The monomer–dimer gas on a three-dimensional net with coordination 3 and 5

The infinite net has sites A, B, C and D in each cell (r₁,r₂,r₃). The bonds are A–B, A–B(0,1,0), A–D(0,0,−1), B–C, C–C(1,0,0), C–D, C–D(0,−1,0), D–D(1,0,0) and their translates, where a bare letter means cell 0. Dimers cover bonds, no two sharing a site, with activity z = 1/4. Bound the pressure p = lim (ln Z)/N per site.

Bounds are rounded outwards (lower ones down, upper ones up). Gaps and percentages come from the printed numbers.

By Heilmann–Lieb the matching polynomial's roots are real, with squares x ≤ 4(5 − 1) = 16. So p is the mean of g(x) = ½ ln(1 + (1/4)x), whose derivatives alternate in sign. By Godsil, ⟨xᵏ⟩ counts closed walks of length 2k on the tree of self-avoiding paths.

From A or B, the paths of 1, 2, … steps number 3, 8, 28, 100, 332, and the closed walks of 2, 4, … steps 3, 3² + 2×2 + 4 = 17, 3³ + 2×3×8 + 2×2² + 4² + 28 = 127, then 1133 and 11363.
From C or D, the paths of 1, 2, … steps number 5, 18, 60, 188, 596, and the closed walks of 2, 4, … steps 5, 5² + 2 + 4×4 = 43, 5³ + 2×5×18 + 2² + 4×4² + 60 = 433, then 4711 and 53685.
With two rings of 4 bonds per cell, the mean first departs from that on the tree of all non-reversing paths at k = 4: 2926 − 8×2/4 = 2922.

For k = 0, 1, …, the moments mₖ = ⟨xᵏ⟩ begin 1, 4, 30, 280, 2922, 32524, 376956, 4489356. The means of (16 − x)xᵏ begin 12, 34, 200, 1558, 14228, 143428.

A Gauss, Radau or Lobatto rule replaces the spectrum by a few weighted nodes with the same moments up to order K, fixing none, one or both ends of x's range as nodes. The others are the roots of a polynomial that is orthogonal under the weight which vanishes at those ends. The rule integrates a Hermite interpolant of g, whose remainder has one sign, so rules with a node at 0 give lower bounds and the others upper bounds.
K = 1: Lobatto gives (3/4) g(0) + (1/4) g(16), so p ≥ 0.201.
   Gauss gives g(4), so p ≤ 0.347.
K = 2: Radau gives (7/15) g(0) + (8/15) g(15/2), so p ≥ 0.281.
   Radau gives (72/79) g(17/6) + (7/79) g(16) ≈ 0.2440 + 0.0713, so p ≤ 0.316.
K = 3: Lobatto gives (311/800) g(0) + 0.57128 g(100/17) + (55/1376) g(16) ≈ 0 + 0.2583 + 0.0322, so p ≥ 0.2905.
   Gauss, from the roots of 7x² − 80x + 110, gives 0.7083 g((40 − √830)/7) + 0.29174 g((40 + √830)/7) ≈ 0.1191 + 0.1810, so p ≤ 0.3001.
K = 4: Radau, from the roots of 55x² − 822x + 2315, gives (677/2315) g(0) + 0.52737 g(3.7645) + 0.1802 g(11.18) ≈ 0 + 0.17489 + 0.12016, so p ≥ 0.2950.
   Radau, from the roots of 311x² − 2974x + 3243, gives 0.63173 g(1.2552) + 0.3491 g(8.307) + 0.01919 g(16) ≈ 0.08621 + 0.19617 + 0.01544, so p ≤ 0.2979.
K = 5: Lobatto, from the roots of 1081x² − 14346x + 34853, gives 0.26302 g(0) + 0.505839 g(3.20205) + 0.22222 g(10.069) + 0.0089211 g(16) ≈ 0 + 0.14873 + 0.13974 + 0.00718, so p ≥ 0.29565.
   Gauss, from the roots of 677x³ − 12354x² + 54049x − 35136, gives 0.4954 g(0.7848) + 0.37725 g(5.5518) + 0.12734 g(11.912) ≈ 0.04438 + 0.16419 + 0.08791, so p ≤ 0.29648.
K = 6: Radau, from the roots of 1952x³ − 42349x² + 256402x − 384521, gives 0.2154 g(0) + 0.428201 g(2.24763) + 0.259627 g(7.09522) + 0.0967795 g(12.3523) ≈ 0 + 0.095469 + 0.132438 + 0.068136, so p ≥ 0.29604.
   Radau, from the roots of 73336x³ − 1224105x² + 4763354x − 2615877, gives 0.45254 g(0.65514) + 0.386220 g(4.88034) + 0.157136 g(11.1563) + 0.004099 g(16) ≈ 0.034320 + 0.154014 + 0.104662 + 0.003299, so p ≤ 0.29630.

Gaps are relative to the last row's midpoint, p ≈ 0.296, and some odd K are skipped.
K | p ≥ | p ≤ | gap/p
6 | 0.29604 | 0.29630 | 0.088%
7 | 0.296099 | 0.296179 | 0.027%
8 | 0.296136 | 0.296162 | 0.0088%
10 | 0.2961457 | 0.2961484 | 0.00091%
12 | 0.29614672 | 0.29614701 | 9.8×10⁻⁵%
These rules and 15 exact moments took 5 s. The Mayer series begins 1/2 − 15/32 + 35/48 − 1461/1024 ≈ −0.6663, with growing terms from the second on. Over a range of z, K = 8 gives:
z | p ≥ | p ≤
1/16 | 0.103474 | 0.103475
1/8 | 0.180626 | 0.180628
1/4 | 0.296136 | 0.296162
1/2 | 0.45394 | 0.45430
1 | 0.6521 | 0.6546
5/2 | 0.963 | 0.979

The covered share of the sites is ρ = ⟨zx/(1 + zx)⟩. Its derivatives in x alternate too, and the rules without the top node are Padé approximants. These are the first few.
ρ ≤ 4z/(1 + 4z) = 0.5000
ρ ≥ 8z/(2 + 15z) ≥ 0.3478
ρ ≤ (28z + 110z²)/(7 + 80z + 110z²) ≤ 0.4096
ρ ≥ (220z + 1638z²)/(55 + 822z + 2315z²) ≥ 0.3884
ρ ≤ (2708z + 29106z² + 35136z³)/(677 + 12354z + 54049z² + 35136z³) ≤ 0.3959
K = 12 gives 0.3938958 ≤ ρ ≤ 0.3938994. The Bethe approximation, which ignores rings, gives p ≈ 0.296107, and that lies 0.013% of p below the lower bound.